An infinite checkered ladder of PbC, with a cell of 8.4 bohr and model ions

The chain runs along x with period a = 8.4 bohr, and each cell holds Pb at (0, 2.1, 0), (1/2, −2.1, 0) and C at (0, −2.1, 0), (1/2, 2.1, 0), given as (x/a, y, z) with y and z in bohr. The atoms are clamped model ions, with Z = 4, r_c = 1.15 for Pb, and Z = 4, r_c = 0.74 for C. They repel as point charges, and attract an electron by −Z[erf(2r/r_c + 2) + erf(2r/r_c − 2)]/2r. Electrons, N = 16 per cell, move in all of three-dimensional space with kinetic energy p²/2 and repulsion 1/r (atomic units). Bound the ground-state energy per cell, e, in the limit of long periodic supercells. Then do the same for a second geometry (alternating linear chain), with N = 8. That chain runs along x with period a = 8 bohr, and each cell holds Pb at (0, 0, 0) and C at (1/2, 0, 0), given as (x/a, y, z) with y and z in bohr.

Bounds are rounded outwards (lower ones down, upper ones up). Gaps, percentages and bounds on energy differences come from the printed numbers.

From below. Replace the repulsion by erf(r/s)/r with s = 1.7, which is smaller and has a positive Fourier transform. Its energy then lies above its tangent at any reference charge (Onsager). Neutralize each ion by Gaussian clouds ∝ exp(−r²/w²), with the charges Pb 4 (w = 2.4); C 4 (w = 1.5). The electrons become independent, and a cloud of charge q adds q erf(r/√(w² + s²))/r to its ion's potential, which makes it short-ranged:

r | 0.5 | 1 | 2 | 3 | 5
Pb | 1.1 | 0.053 | −0.64 | −0.20 | −0.013
C | 0.52 | −1.5 | −0.42 | −0.082 | −0.0015

The constants per cell are −N/(s√π) = −5.310 for the electrons' self-energy, −11.397 for the clouds', and 1.809 from the leftover repulsions Σqq′ erfc(d/√(w² + w′² + s²))/d between sites at distance d. They come from these pairs, at unrounded d:

pair | d | number per cell | energy
Pb–C | 4.200 | 6 | 1.646
Pb–Pb | 5.940 | 2 | 0.145
C–C | 5.940 | 2 | 0.011
Pb–Pb | 8.400 | 2 | 0.007
others | – | – | 0.0004

Neumann walls can only lower the levels, so cut space at a centred tube of cross-section 16 × 12. Outside it the potential exceeds −0.0055, so nothing there lies below the Fermi level, −0.0589. Each screened ion's potential is negative from the walls on, so adding its mirror images lowers the potential inside and makes it periodic. Those bands are certified with 4572 cosine and plane waves, where a Schur complement for the others costs 0.0076, and on 16 k-points, where concavity in k costs 0.0044. With both allowances they sum to at least −4.638, and the occupied ones, with all but the farthest waves' part of that complement, are:

band | parity | near k = 0 | sampled range | electrons | energy
1 | even in z | −0.633 | −0.633 to −0.595 | 2 | −1.236
2 | even in z | −0.548 | −0.586 to −0.548 | 2 | −1.125
3 | even in z | −0.290 | −0.343 to −0.290 | 2 | −0.652
4 | even in z | −0.241 | −0.326 to −0.219 | 2 | −0.543
5 | even in z | −0.207 | −0.219 to −0.127 | 2 | −0.341
6 | even in z | −0.170 | −0.174 to −0.103 | 2 | −0.282
7 | odd in z | −0.169 | −0.169 to −0.112 | 2 | −0.295
8 | even in z | −0.114 | −0.114 to 0.004 | 0.75 | −0.068
9 | odd in z | −0.060 | −0.096 to −0.053 | 1.25 | −0.090
The energies total −4.632. Concavity, the farthest waves and rounding take off another 0.006.

From above. Take Bloch orbitals that vanish on the walls (4022 waves, periodic parts frozen around each of 6 k-points). Confining the electric field to the tube can only raise its energy (Thomson), which bounds the electrostatics by an Ewald sum over mirror images, whose cores only repel. The freezing damps exchange at separation r by no more than a factor 1 − (r/27)², and what lies beyond is negative and dropped.

trial state | kinetic | ions and Hartree ≤ | exchange ≤ | e ≤ | time
unpolarized | 6.127 | −17.326 | −4.073 | −15.27 | 5 s

The lower bound depends on the clouds as follows, each with its own s. The sums list the three constants in the order above, and gaps are relative to the trial state's exchange energy.

clouds | s | constants + bands | e ≥ | gap to −15.27, over 4.073 | time
points (w = 0) | 2.4 | −3.761 − 15.045 + 0.310 − 3.381 | −21.88 | 162% | 9 s
Pb 4 (w = 2.4); C 4 (w = 1.5) | 1.7 | −5.310 − 11.397 + 1.809 − 4.638 | −19.54 | 105% | 10 s

At fixed clouds, s trades two losses, measured here in the best trial state: the dropped repulsion erfc(r/s)/r, mirror images included, and the energy of the density's fluctuations about its mean.

s | dropped repulsion | fluctuations | constants + bands | e ≥
0.77 | 0.358 | 7.96 | −11.723 − 13.187 + 1.068 − 1.019 | −24.87
1.2 | 0.894 | 4.09 | −7.523 − 12.423 + 1.332 − 2.081 | −20.70
1.7 | 1.82 | 2.27 | −5.310 − 11.397 + 1.809 − 4.638 | −19.54
2.1 | 2.77 | 1.55 | −4.299 − 10.572 + 2.330 − 7.445 | −19.99
2.5 | 3.86 | 1.12 | −3.611 − 9.789 + 2.973 − 10.586 | −21.02

The walls can also be moved in. The spreads are the electrons' uncertified rms y and z.

tube | potential outside ≥ | e ≥ (Neumann) | spread | e ≤ (Dirichlet) | spread
11 × 7 | −0.28 | −20.82 | some at the floor | −14.54 | 2.40, 1.24
14 × 10 | −0.029 | −19.58 | 2.47, 1.47 | −15.20 | 2.52, 1.40
16 × 12 | −0.0055 | −19.54 | 2.44, 1.46 | −15.27 | 2.54, 1.45

So −19.54 ≤ e ≤ −15.27, a gap of 0.267 per electron. Per cell it is 105% of the trial exchange energy and 28% of the upper bound's size. Narrowing the tube to 11 × 7 costs 1.28 below and 0.73 above, and there the proved floor outside, which is not sharp, limits the Fermi level. At s = 1.7 the two losses make up 42.6% and 53.2% of the gap, and the band sum's allowances 0.3%, which leaves 3.9% for the rest.

The second chain. With s = 1.8 and the clouds Pb 2.2 (w = 2.3) + 1.8 (w = 2.7); C 4 (w = 1.5), the pair terms include 0.782 from 2 Pb–C at 4.000 and 0.009 from 1 Pb–Pb at 8.000. In a tube of 12 × 12, the floor outside is −0.0043 and the bands fill to −0.102:

band | parity | near k = 0 | sampled range | electrons | energy
1 | even in y, even in z | −0.612 | −0.612 to −0.599 | 2 | −1.211
2 | even in y, even in z | −0.263 | −0.370 to −0.263 | 2 | −0.648
3 | even in y, even in z | −0.169 | −0.169 to 0.050 | 0.7 | −0.104
4 | even in y, odd in z | −0.142 | −0.142 to −0.087 | 1.65 | −0.209
5 | odd in y, even in z | −0.142 | −0.142 to −0.087 | 1.65 | −0.209
The energies total −2.381. Concavity, the farthest waves and rounding take off another 0.003.

trial state | kinetic | ions and Hartree ≤ | exchange ≤ | e ≤ | time
unpolarized | 2.915 | −8.560 | −1.941 | −7.58 | 3 s

clouds | s | constants + bands | e ≥ | gap to −7.58, over 1.941 | time
points (w = 0) | 2.6 | −1.736 − 6.944 + 0.237 − 2.321 | −10.77 | 164% | 5 s
Pb 4 (w = 2.5); C 4 (w = 1.5) | 1.8 | −2.508 − 5.520 + 0.799 − 2.407 | −9.64 | 106% | 5 s
Pb 2.2 (w = 2.3) + 1.8 (w = 2.7); C 4 (w = 1.5) | 1.8 | −2.508 − 5.536 + 0.791 − 2.384 | −9.64 | 106% | 5 s

s | dropped repulsion | fluctuations | constants + bands | e ≥
0.81 | 0.177 | 3.78 | −5.572 − 6.487 + 0.491 − 0.544 | −12.12
1.3 | 0.461 | 1.86 | −3.472 − 6.044 + 0.610 − 1.180 | −10.09
1.8 | 0.870 | 1.08 | −2.508 − 5.536 + 0.791 − 2.384 | −9.64
2.2 | 1.26 | 0.751 | −2.052 − 5.135 + 0.977 − 3.597 | −9.81
2.7 | 1.81 | 0.513 | −1.672 − 4.668 + 1.253 − 5.228 | −10.32

tube | potential outside ≥ | e ≥ (Neumann) | spread | e ≤ (Dirichlet) | spread
7 × 7 | −0.163 | −10.00 | 1.49, 1.49 | −7.08 | 1.24, 1.24
10 × 10 | −0.020 | −9.67 | 1.51, 1.51 | −7.53 | 1.39, 1.47
12 × 12 | −0.0043 | −9.64 | 1.49, 1.49 | −7.58 | 1.53, 1.44

So −9.64 ≤ e ≤ −7.58, a gap of 0.258 per electron. Per formula unit (2 in the first cell and 1 in the second), the second energy minus the first lies between −2.01 and 2.19, though the upper bounds alone differ by 0.06.